The ground-state spin of Fe₇ as a sulfide-bridged trigonal prism with one end capped

Site 1 is Fe³⁺ (s = 5/2); sites 2…7 are Fe²⁺ (s = 2). H = Σ J Sᵢ·Sⱼ over 12 bonds (model values, cm⁻¹):
J = 250 on 1–2, 1–3, 1–4
J = 100 on 2–5, 3–6, 4–7
J = 50 on 2–3, 2–4, 3–4, 5–6, 5–7, 6–7
Without diagonalizing, which total spin from 1/2 to 29/2 has the least energy E(S)? M is the total Sᶻ.

Bounds are rounded outwards (lower ones down, upper ones up). Differences and the percentage come from the printed bounds.

Lieb–Mattis fails on the loop 1–2–3–1, with its 3 antiferromagnetic bonds. A best collinear state turns 2, 3, 4 down and frustrates 2–3, 2–4, 3–4, 5–6, 5–7, 6–7, for an energy −6150 + 2×1200 = −3750 and |M| = 5/2. Others tie with it at |M| = 3/2.

S(A) sums the spins on the sites A, and a ⊗ b → c gives the sizes of two spins and of their sum. In a coupled state Sᵢ acts as gᵢS(A) (projection theorem), with g = 1 at first. Joining A to B adds the energy K times the product S(A)·S(B), where K = Σ J gᵢgⱼ over the bonds between them:
  Align S(2,3,4) to 6: g = 1/3, inner bonds 3×50×4 = 600.
  Align S(5,6) to 4: g = 1/2, inner bonds 50×4 = 200.
  S(5,6) with S₇, 4 ⊗ 2 → 4: product (20 − 20 − 6)/2 = −3, K = 2×50×(1/2) = 50, energy −150; g scales by (20 − 3)/20 = 17/20 and 3/20.
  S₁ with S(2,3,4), 5/2 ⊗ 6 → 7/2: product (15.75 − 8.75 − 42)/2 = −17.5, K = 3×250×(1/3) = 250, energy −4375; g scales by (8.75 − 17.5)/15.75 = −5/9 and 14/9.
  S(1,2,3,4) with S(5,6,7), 7/2 ⊗ 4 → 1/2: product (0.75 − 15.75 − 20)/2 = −17.5, K = 2×100×(17/40)×(14/27) + 100×(3/20)×(14/27) = 1400/27, energy −24500/27.
So min E ≤ 600 + 200 − 150 − 4375 − 24500/27 < −4632.4, with S = 1/2. A matrix-product state certifies E(1/2) ≤ −4962.3. Any sector with a lower bound above that is out.

Split H − 450M into solvable pieces, whose minima add up to a lower bound. M′ is a piece's own M:
  30 S₁·S₂ − 50M′ is least at 5/2 ⊗ 2 → 3/2: 30×(−5.5) − 50×(3/2) = −240; likewise S₁·S₃ and S₁·S₄
  100 S₂·S₅ − 200M′ is least at 2 ⊗ 2 → 1: 100×(−5) − 200×1 = −700; likewise S₃·S₆ and S₄·S₇
  120 S₁·S(2,3,4) is least at 5/2 ⊗ 6 → 7/2: 120×(−17.5) = −2100
  25 S(1,2,3)² − 100M′ is least at spin 3/2: 25×3.75 − 100×(3/2) = −56.25; likewise S(1,2,4)² and S(1,3,4)²
  25 S(5,6,7)² − 250M′ is least at spin 4: 25×20 − 250×4 = −500
Bonds in several pieces get their full J: 120 + 2×50 + 30 = 250 on 1–2 (and bonds equivalent by symmetry). The pieces' fields total 3×100 + 3×50 = 450 on 1; 200 + 2×100 + 50 = 450 on 2, 3, 4; 250 + 200 = 450 on 5, 6, 7. Subtract the squares' s(s+1) terms, 2006.25. The sum is −3×240 − 3×700 − 2100 − 3×56.25 − 500 − 2006.25 = −7595, so at M = S, E(S) ≥ −7595 + 450S. That reaches −4962.3 at S ≈ 5.85, and excludes S ≥ 13/2.

A moment bound minimizes ⟨H⟩ requiring only ⟨O†O⟩ ≥ 0 for spin polynomials O of a given degree (at degree 3, scalars and vectors on connected sites), and that S² acts as S(S+1) in the moments used. Optimality adds two facts about a sector's lowest state: ⟨[H, Sᵢ·Sⱼ×Sₖ]⟩ = 0, and ⟨[O, [H, O]]⟩ ≥ 0 for O = Σ c Sᵢ·Sⱼ. Certified bounds on E(S) (costs are for S = 1/2), with a dash where one wasn't run:
S | multiplets | degree 1 (6 moments, <0.1 s) ≥ | degree 2 (56, <0.1 s) ≥ | + optimality (56, <0.1 s) ≥ | + degree 3 (286, 0.3 s) ≥ | trial ≤
1/2 | 555 | −5849.9 | −5024.7 | −5022.5 | −4980.4 | −4962.3
3/2 | 1020 | −5772.9 | −4945.2 | −4941.8 | −4901.0 | −4883.2
5/2 | 1325 | −5632.5 | −4805.4 | – | – | –
7/2 | 1440 | −5435.4 | −4607.8 | – | – | –
9/2 | 1380 | −5181.9 | −4352.6 | – | – | –
11/2 | 1190 | −4872.1 | – | – | – | –
The spins not listed are already excluded.

Degree 1 removes S = 11/2; degree 2 removes S = 3/2 to 9/2. E(1/2) is enclosed to 18.1 cm⁻¹ (0.36% of 4962.3). So the ground state has S = 1/2, and not the collinear 3/2 or 5/2. The lowest level of another spin lies between −4901 + 4962.3 = 61.3 and −4883.2 + 4980.4 = 97.2 cm⁻¹ higher.

Uncertified, symmetrized ⟨Sᵢ·Sⱼ⟩ at S = 1/2 in the last relaxation (trial state in brackets), for one bond of each symmetry class: −5.27 (−5.31) on 1–2, 2.72 (2.80) on 2–3, −4.17 (−3.89) on 2–5, −1.21 (−1.57) on 5–6.